Relaxation rate of a facilitated spin chain with additive rates

In equilibrium the sites of an infinite chain independently hold 0 or 1, with probabilities 1/5 and 4/5. Site i is redrawn at a rate equal to the number of the sets {i + 3}, {i − 1, i + 1}, {i − 1, i + 2} and {i + 1, i + 2} that hold only 1's. Bound the generator's gap Δ.

All bounds are rounded outwards (lower ones down, upper ones up). The percentage width comes from the printed bounds, as does the percentage after “at least”, which is rounded down.

Minus the generator is H = Σhᵢ, where hᵢ = g(1 − average over site i), and the rate g depends on the context, which is written with a dot for that site. A site with 111 on its right is always mobile, so that string can spread to free any site, and only constants are invariant.

On 2 free sites (in parentheses) between fixed ones, the slowest blocks of H are
0(00,01)001 (and 2 more with this spectrum): [[4,−4], [−1,1]]/5, eigenvalues 0, 1
0(00,01,10,11)010 (and 1 more with this spectrum): [[4,0,−4,0], [0,4,0,−4], [−1,0,5,−4], [0,−1,−1,2]]/5, characteristic polynomial x(x − 1)(5x² − 10x + 4), eigenvalues 0, (5 − √5)/5, 1, (5 + √5)/5
0(00,01,10,11)011: [[8,−4,−4,0], [−1,5,0,−4], [−1,0,9,−8], [0,−1,−2,3]]/5, characteristic polynomial x(x − 1)(5x² − 20x + 19), eigenvalues 0, 1, (10 − √5)/5, (10 + √5)/5
0(00,01,10,11)101 (and 1 more with this spectrum): [[4,−4,0,0], [−1,5,0,−4], [0,0,8,−8], [0,−1,−2,3]]/5, characteristic polynomial x(25x³ − 100x² + 119x − 40), eigenvalues 0, 0.571, 1.34, 2.09
0(01,10,11)100: [[4,0,−4], [0,4,−4], [−1,−1,2]]/5, eigenvalues 0, 4/5, 6/5
1(00,01,10,11)100: [[4,0,−4,0], [0,12,0,−12], [−1,0,5,−4], [0,−3,−1,4]]/5, characteristic polynomial x(25x³ − 125x² + 168x − 60), eigenvalues 0, 0.574, 1.36, 3.06

On 3 free sites, the slowest blocks of H are
0(000,001,010,011,100,101,110,111)010: [[4,0,−4,0,0,0,0,0], [0,4,0,−4,0,0,0,0], [−1,0,5,−4,0,0,0,0], [0,−1,−1,6,0,0,0,−4], [0,0,0,0,4,0,−4,0], [0,0,0,0,0,8,0,−8], [0,0,0,0,−1,0,5,−4], [0,0,0,−1,0,−2,−1,4]]/5, eigenvalues 0, 0.377, 0.565, 0.664, 1.16, …
0(000,001,010,011,100,101,110,111)100: [[4,0,0,0,−4,0,0,0], [0,8,0,−4,0,−4,0,0], [0,0,8,−4,0,0,−4,0], [0,−1,−1,10,0,0,0,−8], [−1,0,0,0,5,0,−4,0], [0,−1,0,0,0,13,0,−12], [0,0,−1,0,−1,0,6,−4], [0,0,0,−2,0,−3,−1,6]]/5, eigenvalues 0, 0.425, 0.960, 1.38, 1.49, …
1(000,001,010,011,100,101,110,111)001: [[4,−4,0,0,0,0,0,0], [−1,5,0,0,0,−4,0,0], [0,0,8,−4,0,0,−4,0], [0,0,−1,13,0,0,0,−12], [0,0,0,0,4,−4,0,0], [0,−1,0,0,−1,6,0,−4], [0,0,−1,0,0,0,5,−4], [0,0,0,−3,0,−1,−1,5]]/5, characteristic polynomial x(x − 1)(625x⁶ − 5625x⁵ + 19325x⁴ − 32495x³ + 28014x² − 11604x + 1792), eigenvalues 0, 0.387, 0.630, 1, 1.19, …

Upper bounds. A test function Σₓe^(ikx)uₓ gives Δ ≤ f/S, its Dirichlet form over its variance, per site. Below, [w] is 1 where the string w occurs and 0 elsewhere. For u = [000000] at k = 0, f sums probability × rate × |change|² over one direction of each move that contributes: 00000(1→0)001 16/1953125 × 1/5 × 9; 00000(1→0)011 64/1953125 × 1/5 × 4; 00000(1→0)101 64/1953125 × 1/5 × 1; 00000(1→0)110 64/1953125 × 1/5 × 1; 00000(1→0)111 256/1953125 × 2/5 × 1; 10000(1→0)001 64/1953125 × 1/5 × 4; 10000(1→0)011 256/1953125 × 1/5 × 1; 1000(1→0)001 64/390625 × 1/5 × 1. S is the Fourier sum of the covariances at all distances, and both come from unrounded values. The best few distinct bounds from each length of string, with k the best multiple of π/2 or π/3 for each u:
u | mean | covariance at distance 0, 1, … | k | S | f | Δ ≤
[0] | 1/5 | 4/25 | 0 | 4/25 | 272/625 | 68/25
[00] | 1/25 | 24/625, 4/625 | 0 | 32/625 | 64/625 | 2
[01] | 4/25 | 84/625, −16/625 | π | 116/625 | 1616/3125 | 404/145
[000] | 1/125 | 124/15625, 24/15625, 4/15625 | 0 | 36/3125 | 1872/78125 | 52/25
[100] | 4/125 | 484/15625, −16/15625, −16/15625 | π/2 | 516/15625 | 0.0846 | 2.57
[0000] | 1/625 | 0.00160, 0.000317, 24/390625, 4/390625 | 0 | 928/390625 | 1872/390625 | 117/58
[00000] | 1/3125 | 0.000320, 0.0000639, 0.0000127, 2.46×10⁻⁶, … | 0 | 0.0004788 | 0.0009585 | 2.01
[000000] | 1/15625 | 0.0000640, 0.0000128, 2.56×10⁻⁶, 5.08×10⁻⁷, … | 0 | 23424/244140625 | 1872/9765625 | 975/488
Optimizing u on 2, 3, 7, 9 sites (2, 4, 64, 256 parameters, 0.5 s) gives Δ ≤ 1.89, 1.71, 1.40, 1.36 at k = 0.

Lower bounds. Let εₘ be the least nonzero level of m consecutive terms with the worst fixed boundary. Terms more than 3 apart commute, so their products are ≥ 0, and ‖h‖ ≤ 4. Squaring the block and adding its translates, as Knabe did, then gives Δ ≥ (mεₘ − 3² × 4)/(m − 3), which no length below makes positive. More flexibly, a semidefinite program makes Σᵢⱼhᵢhⱼ/(m − |i − j|) − γΣhᵢ/m + Y⊗1 − 1⊗Y ≥ 0 on the block, where Y acts on the excited states of m − 1 terms, within each class of strings that they connect. Over all translates Y cancels and only distant products are missing, so H² ≥ γH and Δ ≥ γ.
m | largest matrix | εₘ ≥ | that boundary | unknowns in Y | γ | seconds
4 | 16 | 0.3032 | 0…001 | 390 | 0.0868 | 0.2
5 | 32 | 0.3049 | 0…001 | 1746 | 0.427 | 2
6 | 64 | 0.3050 | 0…001 | 7250 | 0.427 | 57
7 | 128 | 0.3050 | 0…001 | – | not run | 0.1
8 | 256 | 0.3050 | 0…001 | – | not run | 0.6

What mattered at m = 5. Each version of that inequality is limited by a worst block state (uncertified), whose products at distance 0, 1, … add up to about the best γ, in units of its energy. With Y = 0 it has 1, 51, 9, <1, 39% of its energy on successive terms, whereas Y forces equal shares.
version | % of its energy in the leading contexts | products by distance | γ
Y = 0 | 0·001: 79, 1·001: 11, 1·010: 9, the rest: 1 | 1.001, −0.227, 0.023, −0.962, 0.001 | none
no products beyond distance 3 | 0·001: 64, 1·010: 33, 1·100: 1, 0·110: 1, the rest: 1 | 1.004, −0.324, −0.003, −0.428 | 0.248
full | 1·010: 50, 1·100: 24, 1·001: 20, 0·001: 5, the rest: 1 | 1.016, −0.599, 0.011, 0.0001, ≈0 | 0.427

So 0.427 ≤ Δ ≤ 1.36, a width of 69% of the upper bound. The level ε₈ ≤ 0.3051, with ≈0, ≈0, ≈0, ≈0, 22, 43, 20, 15% of its energy on successive terms (averaged over its degenerate states), lies at least 28% below Δ: the ends put it inside the bulk gap.